Order of two Bloch levels at Γ in a hexagonal lattice with plane group p31m

A particle in the infinite continuum has H = −∇² + V, with

V = −0.6 C₁ − 0.3 C₂ − 0.2 C₃
C₁ = sin(2x − y) − sin(x − 2y) − sin(x + y)
C₂ = cos 2x + cos 2y + cos(2x − 2y)
C₃ = cos 3x + cos 3y + cos(3x − 3y)

The coordinates are the phases bᵢ·r of the cell's reciprocal basis, so ∇² = ∂x² + ∂x∂y + ∂y², with energies in units of ħ²b₁²/2m. Reciprocal vectors G = (h, j) have integer entries, and |G|² = h² + hj + j².

At Bloch vector k = (0, 0), sector A is even under (x, y) → (−x, −x + y) and (y, x). Sector B is odd under (−x, −x + y) and (y, x). Bound their lowest levels, E_A and E_B, and Δ = E_B − E_A.

Bounds are rounded outwards (lower ones down, upper ones up), and each term in a sum's upper bound is rounded up. Percentages and bounds on Δ come from the printed numbers.

Term by term V ≥ −(0.6×3 + 0.3×3 + 0.2×3) = −3.3, and subdividing the cell proves V ≥ v = −2.26.

Sector A has symmetrized waves of kinetic energy 0, 1, 3, …, of which four are needed.

function | kinetic energy t | mean square
f₁ = 1 | 0 | 1
f₂ = sin(2x − y) − sin(x − 2y) − sin(x + y) | 3 | 3/2
f₃ = cos 2x + cos 2y + cos(2x − 2y) | 4 | 3/2
f₄ = cos 3x + cos 3y + cos(3x − 3y) | 9 | 3/2

C₁f₁ = f₂
C₂f₁ = f₃
C₃f₁ = f₄
Vf₁ = −0.6 f₂ − 0.3 f₃ − 0.2 f₄

So f₁ has energy θ = 0, and squared couplings (after normalization) w₂ = 0.6²×(3/2) = 0.54, w₃ = 0.3²×(3/2) = 0.135 and w₄ = 0.2²×(3/2) = 0.06. W = V − v is nonnegative with mean 2.26 in f₁, so Cauchy–Schwarz gives W ≥ |Wf₁⟩⟨Wf₁|/⟨f₁, Wf₁⟩ (Aronszajn). This rank-one term lifts the lowest level of −∇² + v from −2.26 to at least E, for any E between that and the next level, −1.26, at which Σ w/(t + v − E) ≤ 2.26²/(E + 2.26) − 2.26. At E = −1.27 the left side is 0.54/2.01 + 0.135/3.01 + 0.06/8.01 ≤ 0.269 + 0.045 + 0.008 = 0.322 and the right is at least 2.899, so E_A ≥ −1.27. V averages −0.2 in f₂, so f₁ + u f₂ has energy (−1.8 u + 4.2 u²)/(1 + 1.5 u²), and u = 0.2 gives E_A ≤ −0.18.

Sector B starts at t = 1, 4, 7, …, of which seven are needed.

function | t | mean square
g₁ = sin x − sin y − sin(x − y) | 1 | 3/2
g₂ = sin 2x − sin 2y − sin(2x − 2y) | 4 | 3/2
g₃ = cos(3x − 2y) − cos(3x − y) − cos(2x − 3y) + cos(2x + y) + cos(x − 3y) − cos(x + 2y) | 7 | 3
g₄ = sin(3x − 2y) − sin(3x − y) + sin(2x − 3y) − sin(2x + y) − sin(x − 3y) + sin(x + 2y) | 7 | 3
g₅ = sin 3x − sin 3y − sin(3x − 3y) | 9 | 3/2
g₆ = sin(4x − 3y) − sin(4x − y) + sin(3x − 4y) − sin(3x + y) − sin(x − 4y) + sin(x + 3y) | 13 | 3
g₇ = sin 4x − sin 4y − sin(4x − 4y) | 16 | 3/2

C₁g₁ = (1/2) g₃
C₂g₁ = −(1/2) g₁ + (1/2) g₄ + (1/2) g₅
C₃g₁ = −(1/2) g₂ − (1/2) g₄ + (1/2) g₆ + (1/2) g₇
Vg₁ = 0.15 g₁ + 0.1 g₂ − 0.3 g₃ − 0.05 g₄ − 0.15 g₅ − 0.1 g₆ − 0.1 g₇

Here θ = 1 + 0.15 = 1.15, and w₂ = 0.1² = 0.01, w₃ = 0.3²×2 = 0.18, w₄ = 0.05²×2 = 0.005, w₅ = 0.15² = 0.0225, w₆ = 0.1²×2 = 0.02 and w₇ = 0.1² = 0.01. Now W has mean 2.41, and E = 1.079 lies between −1.26 and 1.74. The sum is 0.01/0.661 + 0.185/3.661 + 0.0225/5.661 + 0.02/9.661 + 0.01/12.661 ≤ 0.0152 + 0.0506 + 0.0040 + 0.0021 + 0.0008 = 0.0727, against 2.41²/2.339 − 2.41 ≥ 0.0731, so E_B ≥ 1.079. V averages 0 in g₃, so g₁ + u g₃ has energy (1.15 − 1.2 u + 14 u²)/(1 + 2 u²), and u = 0.051 gives E_B ≤ 1.120.

So far 1.259 ≤ Δ ≤ 2.39, which already puts A lower. Now let P project on a sector's n functions of least kinetic energy, listed above or not. Ritz's upper bound ignores the rest. Schur's lower bound keeps the couplings to them, but lowers V to −2.26 among them. Aronszajn's lowers W = V + 2.26 ≥ 0 to WP(PWP)⁻¹PW, and also bounds the second level, which Temple's inequality needs.

sector | n | Ritz (upper) | Schur | Aronszajn | Temple | (upper − best lower)/splitting | time
A | 1 | 0.00 | −1.27 | −1.27 | no bound | 94% | 3 ms
A | 4 | −0.188 | −0.275 | −0.270 | −0.514 | 6.1% | 4 ms
A | 10 | −0.2390 | −0.2402 | −0.2402 | −0.2529 | 0.089% | 3 ms
A | 22 | −0.2400184 | −0.2400197 | −0.2400197 | −0.2400607 | 9.6×10⁻⁵% | 4 ms
B | 1 | 1.150 | 1.077 | 1.079 | 0.742 | 5.3% | 3 ms
B | 4 | 1.1166 | 1.1082 | 1.1083 | 1.0946 | 0.61% | 3 ms
B | 10 | 1.110235 | 1.110201 | 1.110201 | 1.110008 | 0.0025% | 3 ms
B | 22 | 1.11020442 | 1.11020432 | 1.11020432 | 1.11020318 | 7.4×10⁻⁶% | 4 ms

Hence 1.35022272 ≤ Δ ≤ 1.35022412, and A is lower. Among all the levels at this k (uncertified), E_A is band 1 and E_B is band 5.

First-order perturbation theory gives Δ = 1.15. Second order gives 0 − 0.54/3 − 0.135/4 − 0.06/9 ≈ −0.22042 for A, which is provably too high, by about 1.5% of |Δ|. For B it gives 1.15 − 0.01/3 − 0.185/6 − 0.0225/8 − 0.02/12 − 0.01/15 ≈ 1.11069, which is provably too high, by about 0.036% of |Δ|.

Against E_B ≈ 1.11020433 (from a more precise calculation), at n = 10 the Ritz value, 1.11023493, is 0.00003060 too high and the Schur bound, 1.11020101, is 0.00000332 too low. The omitted part of the state has mean kinetic energy 23 and mean potential −0.1 (uncertified), where the bound assumes −2.26. Giving every omitted function the least of their kinetic energies, 21, makes the Schur bound 1.11019512, which multiplies its error by 2.8. Using the floor −3.3 instead makes the Schur bound 1.11019913, which multiplies its error by 1.6.